A donor in a parabolic wire and a parallel magnetic field

The confinement has ω_x = 0.1 and ω_y = 0.25, and B = 0.5 lies along z. In effective atomic units and without spin, H = ½(p + A)² + 0.005x² + 0.03125y² − 1/r, with A = (−(5/14)y, (1/7)x, 0). Enclose E, the lowest level with even parity under (x, y) → (−x, −y) and even parity under z → −z, in the 3D continuum.

Bounds, including intermediate ones, are rounded outwards (lower ones down, upper ones up). Gaps and percentages come from the printed numbers.

Expanded, H = H₀ − 1/r with H₀ = ½p² + (149/9800)x² + (149/1568)y² + (1/7)x p_y − (5/14)y p_x. Its normal modes have Ω⁴ − 0.3225Ω² + 0.000625 = 0, or Ω = 0.04416 and 0.5662, and motion along z is free. So its spectrum in the sector starts at E₀ ≈ 0.3052.

By the diamagnetic inequality, 0.48(p + A)² − 1/r ≥ −0.5/0.96. The rest of H is at least 0.0364, so E ≥ −0.4845. Giving 0.16p² to the attraction puts its level n = 1 at −0.5/0.32. Then H₀ − 0.16p² has Ω⁴ − 0.25195Ω² + 4.5356e-7 = 0, or Ω = 0.001342 and 0.5019, so it's at least 0.2516. Together, E ≥ −1.3109. From above, the trial function e^(−λr) with nℓ, m = 1s, 0 has ⟨H⟩ ≈ 0.5λ² − λ + 0.1102/λ², and λ = 1.1 gives E ≤ −0.4039.

To prove E ≥ ε, show that H − ε has no negative eigenvalue. For a share t of the kinetic energy, write H − ε = [t(p² + λ²)/2 − 1/r] + W. The bracket is diagonal in the Sturmians, which are Coulomb functions with the common exponent λ and ⟨1/r⟩ = 1. Its entries are tλn − 1, with n = radial nodes + ℓ + 1, so only the first few are negative. If W ≥ 0, then W ≥ WP(PWP)⁻¹PW for any projector P (Aronszajn), and with P on a few Sturmians that leaves a finite matrix. For one function φ, with w = ⟨s, Wφ⟩ on each Sturmian s, the determinant changes sign, so that one negative eigenvalue is lifted, if ⟨φ, Wφ⟩ + Σw²/(tλn − 1) < 0. Sturmians left out of a table have w = 0.

Take t = 0.324, λ = 2.2 and ε = −0.55. Then H₀ − 0.162p² has Ω⁴ − 0.251071Ω² + 1.36447e-7 = 0, or Ω = 7.3720e-4 and 0.50107, so it's at least 0.25090. That is at least ε + tλ²/2 = 0.23408, so W ≥ 0. For the single Sturmian φ with nℓ, m = 1s, 0,
  Wφ = [1.4872/r − 1.87 + (149/9800)x² + (149/1568)y² + (1/7)x p_y − (5/14)y p_x]φ.
The table has each operator's element between s and φ at λ = 1. By scaling, w is their sum with the weights −1.87/2.2 = −0.85, (149/9800)/2.2³ ≈ 0.0014279, (149/1568)/2.2³ ≈ 0.0089243, (1/7)/2.2 ≈ 0.064935 and (−5/14)/2.2 ≈ −0.16234, plus 1.4872 for s = φ.
s (nℓ, m) | overlap | x² | y² | x p_y | y p_x | w | tλn − 1 | w²/(tλn − 1)
1s, 0 | 1 | 1 | 1 | 0 | 0 | 0.6476 | −0.2872 | −1.460
2s, 0 | −√2/2 | −3√2/2 | −3√2/2 | 0 | 0 | 0.5791 | 0.4256 | 0.7880
3s, 0 | 0 | √3 | √3 | 0 | 0 | 0.01793 | 1.1384 | 2.8e-4
3d, 2 | 0 | 3/2 | −3/2 | 1/2 | 1/2 | −0.05995 | 1.1384 | 0.0032
3d, 0 | 0 | −√6/2 | −√6/2 | 0 | 0 | −0.01268 | 1.1384 | 1.4e-4
3d, −2 | 0 | 3/2 | −3/2 | −1/2 | −1/2 | 0.03746 | 1.1384 | 0.0012
4s, 0 | 0 | −1/2 | −1/2 | 0 | 0 | −0.005176 | 1.8512 | 1.4e-5
4d, 2 | 0 | −√6/4 | √6/4 | 0 | 0 | 0.004591 | 1.8512 | 1.1e-5
4d, 0 | 0 | 1/2 | 1/2 | 0 | 0 | 0.005176 | 1.8512 | 1.4e-5
4d, −2 | 0 | −√6/4 | √6/4 | 0 | 0 | 0.004591 | 1.8512 | 1.1e-5
The last column and ⟨φ, Wφ⟩ = 0.6476 add up to −0.020 < 0. That lifts the bracket's only negative entry, so E ≥ −0.55.

A mixture φ = Σ c·s does better, at t = 0.32, λ = 2 and ε = −0.442. Then H₀ − 0.16p² has Ω⁴ − 0.251953Ω² + 4.53561e-7 = 0, or Ω = 0.0013417 and 0.50195, so it's at least 0.25164. That covers ε + tλ²/2 = 0.198. With ⟨X⟩ for ⟨s, Xφ⟩ at λ = 2,
  w = ⟨s, Wφ⟩ = 1.36·n·c − 1.558⟨1⟩ + (149/9800)⟨x²⟩ + (149/1568)⟨y²⟩ + (1/7)⟨x p_y⟩ − (5/14)⟨y p_x⟩.
s (nℓ, m) | c | ⟨1⟩ | ⟨x²⟩ | ⟨y²⟩ | ⟨x p_y⟩ | ⟨y p_x⟩ | w | tλn − 1 | w²/(tλn − 1)
1s, 0 | 10 | 6.414 | 2.527 | 2.527 | 0 | 0 | 3.886 | −0.36 | −41.95
2s, 0 | −4 | −8.148 | −7.376 | −7.376 | 0 | 0 | 1.002 | 0.28 | 3.586
3s, 0 | 1 | 3.9495 | 9.9390 | 9.9390 | 0 | 0 | −0.9777 | 0.92 | 1.039
3d, 2 | 0 | 0 | 5.609 | −5.609 | 3.914 | 3.914 | −1.286 | 0.92 | 1.798
3d, 0 | 0 | 0 | −4.580 | −4.580 | 0 | 0 | −0.5049 | 0.92 | 0.28
3d, −2 | 0 | 0 | 5.609 | −5.609 | −3.914 | −3.914 | 0.3910 | 0.92 | 0.17
4s, 0 | 0 | −0.8660 | −7.163 | −7.163 | 0 | 0 | 0.5597 | 1.56 | 0.20
4d, 2 | 0 | 0 | −5.3523 | 5.3523 | −2.4392 | −2.4392 | 0.9499 | 1.56 | 0.5784
4d, 0 | 0 | 0 | 4.370 | 4.370 | 0 | 0 | 0.4817 | 1.56 | 0.15
4d, −2 | 0 | 0 | −5.3523 | 5.3523 | 2.4392 | 2.4392 | −0.09546 | 1.56 | 0.0058
5s, 0 | 0 | 0 | 2.727 | 2.727 | 0 | 0 | 0.3006 | 2.2 | 0.041
5d, 2 | 0 | 0 | 2.298 | −2.298 | 0.6614 | 0.6614 | −0.3252 | 2.2 | 0.048
5d, 0 | 0 | 0 | −1.877 | −1.877 | 0 | 0 | −0.2069 | 2.2 | 0.019
5d, −2 | 0 | 0 | 2.2983 | −2.2983 | −0.66144 | −0.66144 | −0.04172 | 2.2 | 7.9e-4
6s, 0 | 0 | 0 | −0.4419 | −0.4419 | 0 | 0 | −0.04871 | 2.84 | 8.4e-4
6d, 2 | 0 | 0 | −0.4050 | 0.4050 | 0 | 0 | 0.03233 | 2.84 | 3.7e-4
6d, 0 | 0 | 0 | 0.3307 | 0.3307 | 0 | 0 | 0.03645 | 2.84 | 4.7e-4
6d, −2 | 0 | 0 | −0.4050 | 0.4050 | 0 | 0 | 0.03233 | 2.84 | 3.7e-4
Here Σ cw = 33.87 and the last column sums to −34.03. Their total is negative, so E ≥ −0.442.

Now P takes all Sturmians with n ≤ N. The upper bound is Rayleigh–Ritz's in the same shells, with its own λ, and both are checked in interval arithmetic.
N | functions | λ | t | lower | upper | gap/binding | seconds, given λ
1 | 1 | 2.2 | 0.324 | −0.55 | −0.403 | 0.20 | 0.03
2 | 2 | 2.1 | 0.314 | −0.441 | −0.410 | 0.043 | 0.04
3 | 6 | 2.1 | 0.308 | −0.4259 | −0.4208 | 0.0070 | 0.04
5 | 19 | 2.1 | 0.306 | −0.42215 | −0.421840 | 4.3e-4 | 0.06
7 | 44 | 2.1 | 0.3 | −0.421925 | −0.4219069 | 2.5e-5 | 0.04
10 | 110 | 2.1 | 0.3 | −0.42191143 | −0.42191116 | 3.7e-7 | 0.08
With E₀ ≈ 0.3051638904, the binding energy obeys 0.72707505 ≤ E₀ − E ≤ 0.72707533, and relative gaps use its lower end. The earlier lower bounds fall short of the best upper one by 8.6% (diamagnetic inequality), 122% (shared kinetic energy), 18% (one-function projection) and 2.8% (mixture). For a host like GaN (mass 0.22, permittivity 9.5) the energy unit is 66.3 meV, so this level lies about 48.2 meV below E₀ at 63.0 T.

Perturbation theory from −1/2 adds 0.1102 at first order, and −0.04354 (ℓ = 0) and −0.03753 (ℓ = 2) at second order. Its total, −0.4709, is below the best lower bound by 6.7% of the binding energy.

Keeping only the lowest angular momenta, at N = 7 and the same λ, with t searched afresh:
max ℓ | its weight in ψ at N = 10 (uncertified) | lower | upper
0 | 0.99139 | −0.4309 | −0.411
2 | 0.00848 | −0.42231 | −0.42162
4 | 1.3e-4 | −0.421941 | −0.421898

The best Ritz function's moments (uncertified), with the first trial's in brackets, are ⟨1/r⟩ ≈ 1.11 (1.10), ⟨x²⟩ ≈ 0.719 (0.826), ⟨y²⟩ ≈ 0.649 (0.826), ⟨z²⟩ ≈ 0.838 (0.826) and ⟨L_z⟩ ≈ 0.00650 (0).

Other levels, bounded the same way:
sector | level | lower | upper | level − E ≥ | ≤
even m, odd in z | 1 | 0.07443 | 0.07448 | 0.49634 | 0.49640
odd m, even in z | 1 | −0.01198 | −0.01197 | 0.40993 | 0.40995
odd m, odd in z | 1 | 0.17705 | 0.17756 | 0.59896 | 0.59948

Varying B:
B | E₀ | binding at least | at most
0.175 | 0.1957 | 0.65781 | 0.65782
0.35 | 0.2475 | 0.69201 | 0.69202
0.5 | 0.3052 | 0.72707 | 0.72708
0.7 | 0.3913 | 0.77469 | 0.77470